Certifying the spin gap of a hexagonal prism in the attractive Hubbard model

The 12 sites have one orbital each, and the 18 bonds are 1–2–3–4–5–6, 7–8–9–10–11–12, 1–6, 1–7, 2–8, 3–9, 4–10, 5–11, 6–12 and 7–12. The Hamiltonian is H = −t Σ hᵢⱼ + U Σ nᵢ↑nᵢ↓, where hᵢⱼ = Σσ (c†ᵢσ cⱼσ + h.c.) hops along a bond. Here t = 1 and U = −4, so energies are in units of t.

For 10 electrons in this finite lattice model, E(S) is the lowest energy with total spin S. Which spin lies lowest, and by how much?

Bounds are rounded outwards (lower ones down, upper ones up, after a tiny safety margin that can shift even round values). Gaps and percentages come from the rounded numbers.

The one-electron levels are ±3, ±2 (twice), ±1 and 0 (four times), so 10 free electrons leave an open shell, with two in the four orbitals at 0. Lieb's theorem for attraction gives a singlet ground state, but not the size of the gap. The table has the first four of the six possible spins.

S | multiplets | free electrons | E(S) ≤ (Lanczos vector)
0 | 169,884 | −16.00 | −28.267
1 | 283,140 | −16.00 | −26.457
2 | 141,570 | −15.00 | −23.631
3 | 30,030 | −13.00 | −19.284

The trial states suggest Δ = E(1) − E(0) ≈ 1.810, but a positive lower bound on Δ needs a lower bound on E(1) above −28.267. We minimize ⟨H⟩ over moments for which ⟨A†B⟩ is a positive semidefinite matrix, and verify the dual solution in interval arithmetic. The sector enters as ⟨A†Z⟩ = 0 for Z = Σnᵢ − 10 and the total Sᶻ − S and S⁺, which annihilate a multiplet's top state. Moments are averaged over the 24 permutations of the sites that preserve H. Rung 0 draws A and B from 1, cᵢσ, nᵢ, nᵢ↑nᵢ↓, cᵢ↑cᵢ↓ and the spins Sᵢ, and each later rung adds a family, all together with adjoints, spin-rotated images and i ↔ j.

rung | added | moments | seconds | E(0) ≥ | E(1) ≥ | Δ ≥ | Δ ≤
0 | – | 44 and 73 | 0.2 | −36.001 | −32.001 | −3.734 | 9.544
1 | nᵢ↓cᵢ↑ on the 12 sites | 58 and 101 | 0.2 | −29.821 | −28.432 | −0.165 | 3.364
2 | c†ⱼ↓cᵢ↑cᵢ↓ on the 18 bonds | 124 and 232 | 0.4 | −29.738 | −28.269 | −0.002 | 3.281
3 | nᵢcⱼ↑ on the 18 bonds | 231 and 443 | 1.1 | −28.910 | −27.445 | 0.822 | 2.453
4 | c†c and cc on all 66 pairs (the D, Q and G conditions) | 497 and 1132 | 11 | −28.722 | −27.211 | 1.056 | 2.265
5 | c†ₖ↓cᵢ↑cᵢ↓ on the 24 pairs i, k two bonds apart | 670 and 1476 | 15 | −28.691 | −27.109 | 1.158 | 2.234
6 | nᵢcₖ↑ on the 24 pairs i, k two bonds apart | 877 and 1885 | 23 | −28.630 | −27.038 | 1.229 | 2.173
7 | Sᶻᵢcⱼ↑ + S⁻ᵢcⱼ↓ on the 18 bonds | 1104 and 2353 | 39 | −28.588 | −27.012 | 1.255 | 2.131

Rung 3 is the first to prove Δ > 0 at these digits, and the last bracket is 48% as wide as the expected gap. For the other spins, rung 0 without the condition on S⁺ gives E(S) ≥ −27.001 for all S ≥ 2. So the ground state is a singlet, and these bounds put every other spin at least 1.255 higher. The differences of each rung's two lower bounds, 1.389, 1.469, 1.465, 1.511, 1.582, 1.592 and 1.576 from rung 1 on, are only estimates. At rung 6, a rotation-invariant mixture with only ⟨S²⟩ ≥ 2 has 877 moments and gives E(1) ≥ −28.217, a loss of 1.179. Keeping Sᶻ = 1 but dropping the condition on S⁺ gives −27.038, with no loss at these digits.

Some uncertified moments at rung 7, beside the symmetry-averaged trial states', are:

moment | S = 0, optimum | S = 0, trial | S = 1, optimum | S = 1, trial
⟨Sᶻ₁⟩ | 0.000 | 0.000 | 0.083 | 0.083
⟨h₁₂⟩ | 0.808 | 0.807 | 0.824 | 0.951
⟨h₁₇⟩ | 0.614 | 0.605 | 0.635 | 0.419
electrons per orbital at −2.000 | 1.779 | 1.780 | 1.803 | 1.840
electrons per orbital at −1.000 | 1.585 | 1.532 | 1.646 | 1.731
electrons per orbital at 0.000 | 0.618 | 0.626 | 0.617 | 0.561
electrons per orbital at 1.000 | 0.200 | 0.214 | 0.153 | 0.173

For other values of U the first rungs give these lower bounds on Δ.

U | E(0) ≤ | E(1) ≤ | difference | rung 1 | rung 2 | rung 3 | rung 4 | rung 5 | rung 6 | rung 7
−8 | −44.955 | −40.178 | 4.777 | 1.832 | 2.146 | 3.354 | 3.426 | 3.607 | 3.722 | 3.766
−2 | −21.425 | −20.655 | 0.770 | −0.252 | −0.173 | 0.262 | 0.519 | 0.565 | 0.591 | 0.606
1 | −14.183 | −14.167 | 0.016 | −0.396 | −0.374 | −0.293 | −0.052 | −0.045 | −0.040 | −0.033
2 | −12.696 | −12.655 | 0.041 | −0.981 | −0.951 | −0.818 | −0.226 | −0.211 | −0.202 | −0.168
4 | −10.520 | −10.457 | 0.063 | −1.912 | −1.867 | −1.579 | −0.766 | −0.745 | −0.732 | −0.597
8 | −8.209 | −8.178 | 0.031 | −2.914 | −2.852 | −2.176 | −1.518 | −1.466 | −1.431 | −1.085
16 | −6.572 | −6.610 | −0.038 | −3.526 | −3.468 | −2.182 | −1.811 | −1.723 | −1.657 | −1.301